H₄³⁺ as an irregular planar cluster, lowest π state: a lower bound from the local energy, built term by term

An electron moves around these fixed nuclei, with positions (x, y, z) in bohr:
  1: charge 1 at (−0.6, 4.3, 0)
  2: charge 1 at (−5.9, −1.1, 0)
  3: charge 1 at (0.6, −2.9, 0)
  4: charge 1 at (5.9, −0.3, 0)
E is the lowest level that is odd in z. In atomic units, without the constant repulsion between the nuclei, H = −∇²/2 + V, where V is the sum over the nuclei of −(charge)/(distance from the nucleus). The lowest such state is χ = z times a positive function, as it has no nodes beyond those that its symmetry forces. Since ∇²χ = 0, ∇²(χf) = χΔf, where Δf = ∇²f + 2∇χ·∇f/χ.
A variational calculation with many Gaussians gives E ≈ −0.5667 (computed). The task is to prove a lower bound without a basis set.

Terms that are alike share a coefficient, and are written as sums:
  Σ is over all the nuclei
  Σ_A is over nucleus 1
  Σ_B is over nucleus 2
  Σ_C is over nucleus 3
  Σ_D is over nucleus 4
  Σ_K is over the pair (3, 4), 5.9 apart
  Σ_L is over the pair (2, 3), 6.7 apart
  Σ_M is over the pair (1, 3), 7.3 apart
  Σ_N is over the pair (1, 2), 7.6 apart
  Σ_O is over the pair (1, 4), 8.0 apart
  Σ_U is over the triple (1, 2, 3)
Inside a sum, a, b and d are the electron's distances from the first, second and third nucleus. So |∇a| = 1 and Δa = 4/a, and c = ∇a·∇b is the cosine of the angle between the directions to the two nuclei. Also r² = x² + y² + z².

The local energy of φ = χ exp(−S) is
  W = Hφ/φ = V + ΔS/2 − |∇S|²/2.
For any state ψ of this symmetry, integration by parts gives ⟨ψ|H − W|ψ⟩ = ∫|∇ψ − ψ∇φ/φ|²/2 ≥ 0, so E ≥ inf W (Barta's inequality). Here S must be finite inside the region. It may have cusps, but no kink across a surface, which would add a delta function to W. W is concave in the coefficients of S, so optimizing them is a convex problem with one constraint for each configuration, and only a few constraints are active. Adding a multiple of f to S changes W at the rate Δf/2 − ∇S·∇f. It can raise the best bound by at most its coefficient times the sum of these rates, weighted by the active constraints' Lagrange multipliers. Limits are for ε → 0⁺. Where W diverges, the constraint is that its leading coefficient is not negative, and the rates are those of that coefficient. The rates use the printed coefficients. Multipliers and optimized values are only computed. The multipliers add up to 1, apart from those where W diverges, and negligible ones are left out. “Proved” means that W ≥ the bound was verified for all configurations by interval arithmetic on boxes, with 1/r as a coordinate far away, and with each pole bounded through its coefficient. Proved bounds are rounded down, and the gaps and their percentages come from the bounds and E as printed.

Start with S = α Σ_A(a) + β Σ_B(a) + γ Σ_C(a) + δ Σ_D(a), a product of orbitals on all the nuclei. W's poles at the nuclei must not be negative, so α ≥ 1/2, β ≥ 1/2, γ ≥ 1/2 and δ ≥ 1/2. But far away all the ∇a are parallel, so |∇S|² tends to at least 4, and the best bound is only −2. S needs each cusp only near its own nucleus.

Each new term comes from a scan of simple ones, with additive constants sized from the variational calculation. Every candidate in turn is added, with all the coefficients roughly optimized, and one is picked by how close its bound comes to the computed E, with a penalty for a long formula. The other candidates shown are sampled afterwards, favouring those that gain, but leaving out any that beat it or nearly tie. Pairs of the candidates shown are tried too, though some may be skipped. A pair is kept only if it looks clearly better than those tried that include the term picked and have no tiny coefficient. The search also tries dropping a term that it added earlier, or changing any additive constant in it. These tries are reported only when they are adopted.

Round 1. About 330 candidates are tried for a term ηf, including these:
  f = Σ_N((a − b)⁴), Δf = Σ_N(16(a − b)³/a − 16(a − b)³/b + 24(1 − c)(a − b)²).
  f = ln(Σ_A(exp(−0.6a)) + Σ_B(exp(−0.6a)) + 1.5 Σ_C(exp(−0.6a)) + Σ_D(exp(−0.6a))).
  f = ln(Σ_A(exp(−0.25a)) + Σ_B(exp(−0.25a)) + 2 Σ_C(exp(−0.25a)) + Σ_D(exp(−0.25a))).
  f = y/(10 + r²), Δf = 8r²y/(10 + r²)³ − 14y/(10 + r²)².
With all the coefficients optimized again:
  f | best η | bound
  Σ_N((a − b)⁴) | −0.00023 | −1.260
  ln(Σ_A(exp(−0.6a)) + Σ_B(exp(−0.6a)) + 1.5 Σ_C(exp(−0.6a)) + Σ_D(exp(−0.6a))) | −0.69 | −0.596
  ln(Σ_A(exp(−0.25a)) + Σ_B(exp(−0.25a)) + 2 Σ_C(exp(−0.25a)) + Σ_D(exp(−0.25a))) | −3.0 | −0.579
  y/(10 + r²) | no gain (meaning under about 1% of what is left to gain)
Keep ln(Σ_A(exp(−0.25a)) + Σ_B(exp(−0.25a)) + 2 Σ_C(exp(−0.25a)) + Σ_D(exp(−0.25a))), so that S = α Σ_A(a) + β Σ_B(a) + γ Σ_C(a) + δ Σ_D(a) + η ln(Σ_A(exp(−0.25a)) + Σ_B(exp(−0.25a)) + 2 Σ_C(exp(−0.25a)) + Σ_D(exp(−0.25a))).
With η = −3.05, δ = 0.06, γ = −0.05, β = 0.04 and α = 0.049, E ≥ −0.58 is proved, which leaves a gap of 0.013 to the computed E.

Round 2. About 320 candidates are tried for a term ζf, including these:
  f = ln(Σ_A(exp(−0.25a)) + Σ_B(exp(−0.25a)) + 0.5 Σ_C(exp(−0.25a)) + Σ_D(exp(−0.25a))).
  f = x/√(3 + r²), Δf = 3r²x/((3 + r²)²√(3 + r²)) − 7x/((3 + r²)√(3 + r²)).
  f = x²/√(3 + r²), Δf = −9x²/((3 + r²)√(3 + r²)) + 3r²x²/((3 + r²)²√(3 + r²)) + 2/√(3 + r²).
  f = Σ_C(1/(10 + a²)), Δf = Σ_C(8a²/(10 + a²)³ − 10/(10 + a²)²).
  f = Σ_N(ln(30 + ab)), Δf = Σ_N(4a/(b(30 + ab)) + 4b/(a(30 + ab)) + 2c/(30 + ab) − a²/(30 + ab)² − b²/(30 + ab)² − 2abc/(30 + ab)²).
  f = √(30 + r²), Δf = 5/√(30 + r²) − r²/((30 + r²)√(30 + r²)).
  f = ln(Σ(1/(5 + a))), for which, with m for the sum, ∇m = Σ((−1/(5 + a)²)∇a), Δm = Σ(2/(5 + a)³ − 4/(a(5 + a)²)) and Δf = Δm/m − |∇m|²/m².
With all the coefficients optimized again:
  f | best ζ | bound
  ln(Σ_A(exp(−0.25a)) + Σ_B(exp(−0.25a)) + 0.5 Σ_C(exp(−0.25a)) + Σ_D(exp(−0.25a))) | no gain
  x/√(3 + r²) | 0.034 | −0.5791
  x²/√(3 + r²) | 0.015 | −0.5779
  Σ_C(1/(10 + a²)) | 3.6 | −0.5767
  Σ_N(ln(30 + ab)) | no gain
  √(30 + r²) | 0.36 | −0.5738
  ln(Σ(1/(5 + a))) | 1.1 | −0.5775
Keep √(30 + r²), so that S = α Σ_A(a) + β Σ_B(a) + γ Σ_C(a) + δ Σ_D(a) + η ln(Σ_A(exp(−0.25a)) + Σ_B(exp(−0.25a)) + 2 Σ_C(exp(−0.25a)) + Σ_D(exp(−0.25a))) + ζ√(30 + r²).
With ζ = 0.36, η = −3.9, δ = −0.048, γ = −0.23, β = −0.067 and α = −0.075, E ≥ −0.5742 is proved, which leaves a gap of 0.0075.
At the optimum, the active constraints are:
  (1) (−1.2, 1.8, 2.8), 3.8 from nucleus 1: multiplier 0.64
  (2) (3.1, −4.3, 0), 2.9 from nucleus 3: multiplier 0.25
  (3) (−0.9, −5.2, 0), 2.7 from nucleus 3: multiplier 0.08
  (4) (5.5, −2.6, 0), 2.3 from nucleus 4: multiplier 0.03

Round 3. About 320 candidates are tried for a term κf, including these:
  f = Σ_U(1/(a + b + d)).
  f = √(10 + r²), Δf = 5/√(10 + r²) − r²/((10 + r²)√(10 + r²)).
  f = Σ_O(ln(30 + ab)), Δf = Σ_O(4a/(b(30 + ab)) + 4b/(a(30 + ab)) + 2c/(30 + ab) − a²/(30 + ab)² − b²/(30 + ab)² − 2abc/(30 + ab)²).
  f = ln(0.5 Σ_A(exp(−0.4a)) + Σ_B(exp(−0.4a)) + Σ_C(exp(−0.4a)) + Σ_D(exp(−0.4a))).
  f = Σ_K((a − b)³), Δf = Σ_K(−12a²/b + 48a + 12b²/a − 48b − 12ac + 12bc).
  f = y/√(3 + r²), Δf = 3r²y/((3 + r²)²√(3 + r²)) − 7y/((3 + r²)√(3 + r²)).
With all the coefficients optimized again:
  f | rates at (1), (2), (3), (4) | weighted sum | best κ | bound
  Σ_U(1/(a + b + d)) | −0.00061, 0.0023, 0.0021, 0.0013 | 0.00039 | 0.40 | −0.5737
  √(10 + r²) | 0.107, −0.228, −0.273, −0.160 | −0.015 | −0.024 | −0.5735
  Σ_O(ln(30 + ab)) | 0.020, −0.0069, −0.075, 0.056 | 0.0068 | 0.18 | −0.5728
  ln(0.5 Σ_A(exp(−0.4a)) + Σ_B(exp(−0.4a)) + Σ_C(exp(−0.4a)) + Σ_D(exp(−0.4a))) | 0.014, 0.0010, 0.030, −0.094 | 0.0088 | 0.43 | −0.5720
  Σ_K((a − b)³) | −3.8, −15, 35, 11 | −3.1 | no gain
  y/√(3 + r²) | −0.051, 0.059, 0.073, 0.062 | −0.010 | −0.057 | −0.5733
Keep ln(0.5 Σ_A(exp(−0.4a)) + Σ_B(exp(−0.4a)) + Σ_C(exp(−0.4a)) + Σ_D(exp(−0.4a))), so that S = α Σ_A(a) + β Σ_B(a) + γ Σ_C(a) + δ Σ_D(a) + η ln(Σ_A(exp(−0.25a)) + Σ_B(exp(−0.25a)) + 2 Σ_C(exp(−0.25a)) + Σ_D(exp(−0.25a))) + ζ√(30 + r²) + κ ln(0.5 Σ_A(exp(−0.4a)) + Σ_B(exp(−0.4a)) + Σ_C(exp(−0.4a)) + Σ_D(exp(−0.4a))).
With κ = 0.43, ζ = 0.4, η = −5.1, δ = −0.046, γ = −0.334, β = −0.0685 and α = −0.122, E ≥ −0.5723 is proved, which leaves a gap of 0.0056.
At the optimum, the active constraints are:
  (1) (0.3, −1.5, 4.1), 4.3 from nucleus 3: multiplier 0.38
  (2) (5.24, −1.91, 2.12), 2.7 from nucleus 4: multiplier 0.22
  (3) (−0.8, 2.3, 0), 2.0 from nucleus 1: multiplier 0.17
  (4) (−1.6, −0.1, 3.5), 5.0 from nucleus 3: multiplier 0.12
  (5) (0, −5.1, 0), 2.3 from nucleus 3: multiplier 0.11

Round 4. About 310 candidates are tried for a term νf, including these:
  f = y/(30 + r²)², Δf = 24r²y/(30 + r²)⁴ − 28y/(30 + r²)³.
  f = Σ_C(1/(30 + a²)), Δf = Σ_C(8a²/(30 + a²)³ − 10/(30 + a²)²).
  f = Σ_N((a − b)⁴).
  f = xy/(10 + r²), Δf = 8r²xy/(10 + r²)³ − 18xy/(10 + r²)².
  f = ln(Σ(exp(−0.6a))), for which, with m for the sum, ∇m = Σ((−0.6 exp(−0.6a))∇a), Δm = Σ((0.36 − 2.4/a) exp(−0.6a)) and Δf = Δm/m − |∇m|²/m².
  f = xy/(3 + r²), Δf = 8r²xy/(3 + r²)³ − 18xy/(3 + r²)².
With all the coefficients optimized again:
  f | rates at (1), (2), (3), (4), (5) | weighted sum | best ν | bound
  y/(30 + r²)² | −0.0000016, 0.000026, −0.00057, −0.000026, 0.000041 | −0.000090 | −17 | −0.5711
  Σ_C(1/(30 + a²)) | 0.00074, 0.00041, −0.00085, 0.00055, −0.00079 | 0.00021 | 7.7 | −0.5709
  Σ_N((a − b)⁴) | 0.52, 23, 180, 0.063, 0.67 | 36 | 0.0000090 | −0.5718
  xy/(10 + r²) | −0.00028, 0.041, 0.068, 0.0023, −0.019 | 0.019 | 0.017 | −0.5719
  ln(Σ(exp(−0.6a))) | 0.14, −0.076, −0.40, 0.10, −0.042 | −0.024 | −0.043 | −0.5717
  xy/(3 + r²) | −0.00094, 0.045, 0.17, 0.0034, −0.023 | 0.036 | 0.015 | −0.5718
Keep Σ_C(1/(30 + a²)), so that S = α Σ_A(a) + β Σ_B(a) + γ Σ_C(a) + δ Σ_D(a) + η ln(Σ_A(exp(−0.25a)) + Σ_B(exp(−0.25a)) + 2 Σ_C(exp(−0.25a)) + Σ_D(exp(−0.25a))) + ζ√(30 + r²) + κ ln(0.5 Σ_A(exp(−0.4a)) + Σ_B(exp(−0.4a)) + Σ_C(exp(−0.4a)) + Σ_D(exp(−0.4a))) + ν Σ_C(1/(30 + a²)).
With ν = 8, κ = 0.43, ζ = 0.37, η = −5, δ = −0.043, γ = −0.277, β = −0.0637 and α = −0.1135, E ≥ −0.5711 is proved, which leaves a gap of 0.0044.
At the optimum, the active constraints are:
  (1) (−0.9, 2.5, 4.2), 4.6 from nucleus 1: multiplier 0.31
  (2) (0.2, −4, 2.1), 2.4 from nucleus 3: multiplier 0.25
  (3) (4.4, −0.9, 2.8), 3.2 from nucleus 4: multiplier 0.21
  (4) (−0.8, 2.2, 0), 2.1 from nucleus 1: multiplier 0.08
  (5) (−1.8, 0.2, 0), 3.9 from nucleus 3: multiplier 0.08
  (6) (2.9, −0.5, 2.2), 3.7 from nucleus 4: multiplier 0.07

Round 5. About 310 candidates are tried for a term τf, including these:
  f = ln(Σ_A(exp(−0.25a)) + 0.5 Σ_B(exp(−0.25a)) + Σ_C(exp(−0.25a)) + Σ_D(exp(−0.25a))).
  f = Σ_L((a − b)²), Δf = Σ_L(20 − 8a/b − 8b/a − 4c).
  f = Σ_L(1/(a + b)), Δf = Σ_L(−4/(a(a + b)²) − 4/(b(a + b)²) + 4(1 + c)/(a + b)³).
  f = Σ_M(1/(a² + b²)), Δf = Σ_M(−20/(a² + b²)² + 8a²/(a² + b²)³ + 8b²/(a² + b²)³ + 16abc/(a² + b²)³).
  f = Σ_O((a − b)²/(a + b)²), Δf = Σ_O(8(a − b)/(a(a + b)²) − 8(a − b)/(b(a + b)²) + 4(1 − c)/(a + b)² − 8(a − b)²/(a(a + b)³) − 8(a − b)²/(b(a + b)³) + 12(1 + c)(a − b)²/(a + b)⁴).
With all the coefficients optimized again:
  f | rates at (1), (2), (3), (4), (5), (6) | weighted sum | best τ | bound
  ln(Σ_A(exp(−0.25a)) + 0.5 Σ_B(exp(−0.25a)) + Σ_C(exp(−0.25a)) + Σ_D(exp(−0.25a))) | 0.048, 0.0052, −0.0041, −0.13, −0.069, −0.036 | −0.0031 | −0.53 | −0.5703
  Σ_L((a − b)²) | 1.0, 0.091, −1.1, 1.5, 2.9, −1.3 | 0.36 | 0.00062 | −0.5708
  Σ_L(1/(a + b)) | 0.0028, 0.0013, 0.0020, −0.0041, −0.011, 0.0012 | 0.00049 | no gain
  Σ_M(1/(a² + b²)) | 0.0014, 0.0013, 0.00083, −0.0078, −0.0063, −0.00013 | −0.00020 | no gain
  Σ_O((a − b)²/(a + b)²) | 0.0081, 0.0031, −0.0097, −0.12, −0.015, 0.0034 | −0.0093 | −0.017 | −0.5708
Keep ln(Σ_A(exp(−0.25a)) + 0.5 Σ_B(exp(−0.25a)) + Σ_C(exp(−0.25a)) + Σ_D(exp(−0.25a))), so that S = α Σ_A(a) + β Σ_B(a) + γ Σ_C(a) + δ Σ_D(a) + η ln(Σ_A(exp(−0.25a)) + Σ_B(exp(−0.25a)) + 2 Σ_C(exp(−0.25a)) + Σ_D(exp(−0.25a))) + ζ√(30 + r²) + κ ln(0.5 Σ_A(exp(−0.4a)) + Σ_B(exp(−0.4a)) + Σ_C(exp(−0.4a)) + Σ_D(exp(−0.4a))) + ν Σ_C(1/(30 + a²)) + τ ln(Σ_A(exp(−0.25a)) + 0.5 Σ_B(exp(−0.25a)) + Σ_C(exp(−0.25a)) + Σ_D(exp(−0.25a))).
With τ = −0.5, ν = 6, κ = 0.4, ζ = 0.4, η = −4.37, δ = −0.056, γ = −0.263, β = −0.063 and α = −0.128, E ≥ −0.5705 is proved, which leaves a gap of 0.0038.
At the optimum, the active constraints are:
  (1) (−2.7, 0.1, 4), 5.3 from nucleus 2: multiplier 0.43
  (2) (1.2, −3.9, 2.1), 2.4 from nucleus 3: multiplier 0.26
  (3) (2.5, −0.3, 1.9), 3.7 from nucleus 3: multiplier 0.21
  (4) (−0.5, 2.9, 0), 1.4 from nucleus 1: multiplier 0.05
  (5) (−0.7, 3.9, 2.9), 2.9 from nucleus 1: multiplier 0.05

Round 6. About 300 candidates are tried for a term ξf, including these:
  f = Σ_L(ln(a + b)), Δf = Σ_L(4/(a(a + b)) + 4/(b(a + b)) − 2(1 + c)/(a + b)²).
  f = Σ_M(ln(30 + ab)), Δf = Σ_M(4a/(b(30 + ab)) + 4b/(a(30 + ab)) + 2c/(30 + ab) − a²/(30 + ab)² − b²/(30 + ab)² − 2abc/(30 + ab)²).
  f = √(10 + r²).
  f = Σ_K((a − b)²/(a + b)²), Δf = Σ_K(8(a − b)/(a(a + b)²) − 8(a − b)/(b(a + b)²) + 4(1 − c)/(a + b)² − 8(a − b)²/(a(a + b)³) − 8(a − b)²/(b(a + b)³) + 12(1 + c)(a − b)²/(a + b)⁴).
With all the coefficients optimized again:
  f | rates at (1), (2), (3), (4), (5) | weighted sum | best ξ | bound
  Σ_L(ln(a + b)) | −0.023, −0.015, 0.0022, 0.051, −0.027 | −0.012 | −0.036 | −0.5700
  Σ_M(ln(30 + ab)) | −0.033, 0.0031, 0.027, 0.19, 0.000029 | 0.0018 | 0.076 | −0.5702
  √(10 + r²) | −0.13, −0.14, 0.26, 0.57, −0.11 | −0.015 | −0.017 | −0.5701
  Σ_K((a − b)²/(a + b)²) | 0.0060, 0.015, 0.043, 0.0025, 0.0029 | 0.016 | 0.055 | −0.5697
Keep Σ_K((a − b)²/(a + b)²), so that S = α Σ_A(a) + β Σ_B(a) + γ Σ_C(a) + δ Σ_D(a) + η ln(Σ_A(exp(−0.25a)) + Σ_B(exp(−0.25a)) + 2 Σ_C(exp(−0.25a)) + Σ_D(exp(−0.25a))) + ζ√(30 + r²) + κ ln(0.5 Σ_A(exp(−0.4a)) + Σ_B(exp(−0.4a)) + Σ_C(exp(−0.4a)) + Σ_D(exp(−0.4a))) + ν Σ_C(1/(30 + a²)) + τ ln(Σ_A(exp(−0.25a)) + 0.5 Σ_B(exp(−0.25a)) + Σ_C(exp(−0.25a)) + Σ_D(exp(−0.25a))) + ξ Σ_K((a − b)²/(a + b)²).
With ξ = 0.06, τ = −0.7, ν = 6.3, κ = 0.36, ζ = 0.39, η = −4.05, δ = −0.0596, γ = −0.2426, β = −0.058 and α = −0.128, E ≥ −0.5699 is proved, which leaves a gap of 0.0032.

In all, S = −0.128 Σ_A(a) − 0.058 Σ_B(a) − 0.2426 Σ_C(a) − 0.0596 Σ_D(a) − 4.05 ln(Σ_A(exp(−0.25a)) + Σ_B(exp(−0.25a)) + 2 Σ_C(exp(−0.25a)) + Σ_D(exp(−0.25a))) + 0.39√(30 + r²) + 0.36 ln(0.5 Σ_A(exp(−0.4a)) + Σ_B(exp(−0.4a)) + Σ_C(exp(−0.4a)) + Σ_D(exp(−0.4a))) + 6.3 Σ_C(1/(30 + a²)) − 0.7 ln(Σ_A(exp(−0.25a)) + 0.5 Σ_B(exp(−0.25a)) + Σ_C(exp(−0.25a)) + Σ_D(exp(−0.25a))) + 0.06 Σ_K((a − b)²/(a + b)²)
gives E ≥ −0.5699. The gap is 0.56% of the binding energy, −E.